Delsarte–Yudin and Cohn–Woo three-point bounds for 42 axes on ℝP⁶ with the Riesz repulsion 1/r⁶

N = 42 undirected axes in ℝ⁷ act as classical particles. Two at an angle θ have the distance r = sin θ. The energy E sums 1/r⁶ over all 861 pairs, and E₀ is its minimum.

Bounds are rounded outwards (lower ones down, upper ones up). The percentages that pairs and triples leave or close come from the printed bounds.

With t = cos²θ, a pair has f(t) = 1/(1 − t)³. The zonal polynomials of ℝP⁶ are P₁ = (7t − 1)/6, P₂ = (33t² − 18t + 1)/16, P₃ = (143t³ − 143t² + 33t − 1)/32, P₄ = (4199t⁴ − 6188t³ + 2730t² − 364t + 7)/384, … By the addition theorem, each structure factor S_k = 1 + (1/21) Σ_pairs P_k(t) is a sum of squares. For h = Σ c_k P_k,
E = 882 c₀ − 21 h(1) + Σ_pairs (f − h) + 21 Σ_(k≥1) c_k S_k,
so E₀ ≥ 882 c₀ − 21 h(1) if h ≤ f and c₁, c₂, … ≥ 0.

Where should h touch f? The uniform moments are ⟨t^j⟩ = 1/7, 1/21, 5/231, … If S₁ to S_m vanished, a particle's 41 partners would have Σ t^j = 42⟨t^j⟩ − 1 = 5, 1, −1/11, … up to j = m. Rule m, the Gauss or Radau quadrature for these sums, puts w partners at each root t of a polynomial. As f's derivatives are nonnegative, its Hermite interpolant there is an h ≤ f. Each has c_k ≥ 0, and proves E₀ ≥ 21 Σ w f. The last column is the rule's own 1 + Σ w P_(m+1)(t), which no real configuration can make negative. All entries are calculated from the unrounded t and w.
m | polynomial | t (w) | f(t) | lower bound | S_(m+1)
1 | 41t − 5 | 0.122 (41) | 1.477 | 1271.8 | −0.80
2 | t(5t − 1) | 0 (16), 1/5 (25) | 1.000, 1.953 | 1361.39 | 1.3
At m = 3, 11t² + 6t − 1 has a root outside (0, 1). Rule 2 has S₄ = 1.3, S₅ = 0.48, S₆ = 1.4, S₇ = 0.86, S₈ = 0.98, and nothing negative up to k = 14, so by duality those degrees add nothing.

For an explicit h of degree 2, round the nodes to 0, 0.2, 0.2 (doubled where h is tangent). Calculated unrounded and shown to 5 decimals, f's divided differences are
order 0: 1, 1.95313, 1.95313
order 1: 4.76563, 7.32422
order 2: 12.79297
h = 1 + 4.76563t + 12.79297t(t − 0.2)
= 1 + 2.20703t + 12.79297t²
= 1.92448 + 7.87287 P₁ + 6.20265 P₂.
Here f − h = t(t − 0.2)² f⁽³⁾(ξ)/6 ≥ 0, h(1) = 16 and E₀ ≥ 1361.3.

Could real particles follow rule 2? Call its shells A, B. The polynomials ℓ_a = Σ ℓ_ak P_k that are 1 on shell a and 0 on the others are 0.2857 − 4.2857 P₁, 0.7143 + 4.2857 P₁. Sums of their products would be uniform averages, so a pair in shell c, at t, would carry 42 Σ ℓ_ak ℓ_bk P_k(t)/n_k − ℓ_a(1)δ_bc − ℓ_b(1)δ_ac triangles with the other sides a and b, where n_k = 1, 27 counts harmonics. The table uses the unrounded t and ℓ.
ab on c | Gram determinant (best signs) | count
AA on A | 1 | 6.667
AB on A | 0.8 | 8.333
BB on A | 0.6 | 16.667
AA on B | 0.8 | 5.333
AB on B | 0.6 | 10.667
BB on B | 0.579 | 13.333
The counts aren't all integers.

For three distinct particles x, y, z let u = x·y, v = x·z, p = y·z − uv and q = (1 − u²)(1 − v²). The zonal polynomials of the azimuths about x become Q₀ = 1, Q₁ = p, Q₂ = (6p² − q)/5, Q₃ = (8p³ − 3pq)/5, Q₄ = (80p⁴ − 48p²q + 3q²)/35, Q₅ = (24p⁵ − 20p³q + 3pq²)/7, … Averaged over triples, for i, j of the parity of k, M_k[i, j] = 40⟨u^i v^j Q_k⟩ + ⟨u^(i+j) (1 − u²)^k⟩ is positive semidefinite, by the same addition theorem, and the Gram determinant requires q ≥ p². A semidefinite program adds this up to total degree D, and interval arithmetic verifies its bound (D = 24 lost precision and is left out).
D | moments | nearest shells t (w) with w > 0.06, uncertified | lower bound | seconds
8 | 14 | 0 (16), 0.2 (25) | no gain | 0.3
12 | 33 | 0 (16), 0.2 (25) | no gain | 0.2
16 | 63 | 0 (16), 0.2 (25) | no gain | 0.7
20 | 107 | 0.0001 (16), 0.2 (24.9) | 1361.45 | 4.2

The best of 1000 numerical descents has, numerically, 42 inequivalent sites, with t from 2×10⁻⁷ to 0.286. Its verified energy gives 1361.45 ≤ E₀ ≤ 1370.52. Pairs alone leave 0.67% of the upper bound. Triples close 0% of that at D = 8, 0% at D = 12, 0% at D = 16 and 0.7% at D = 20, leaving 0.66%.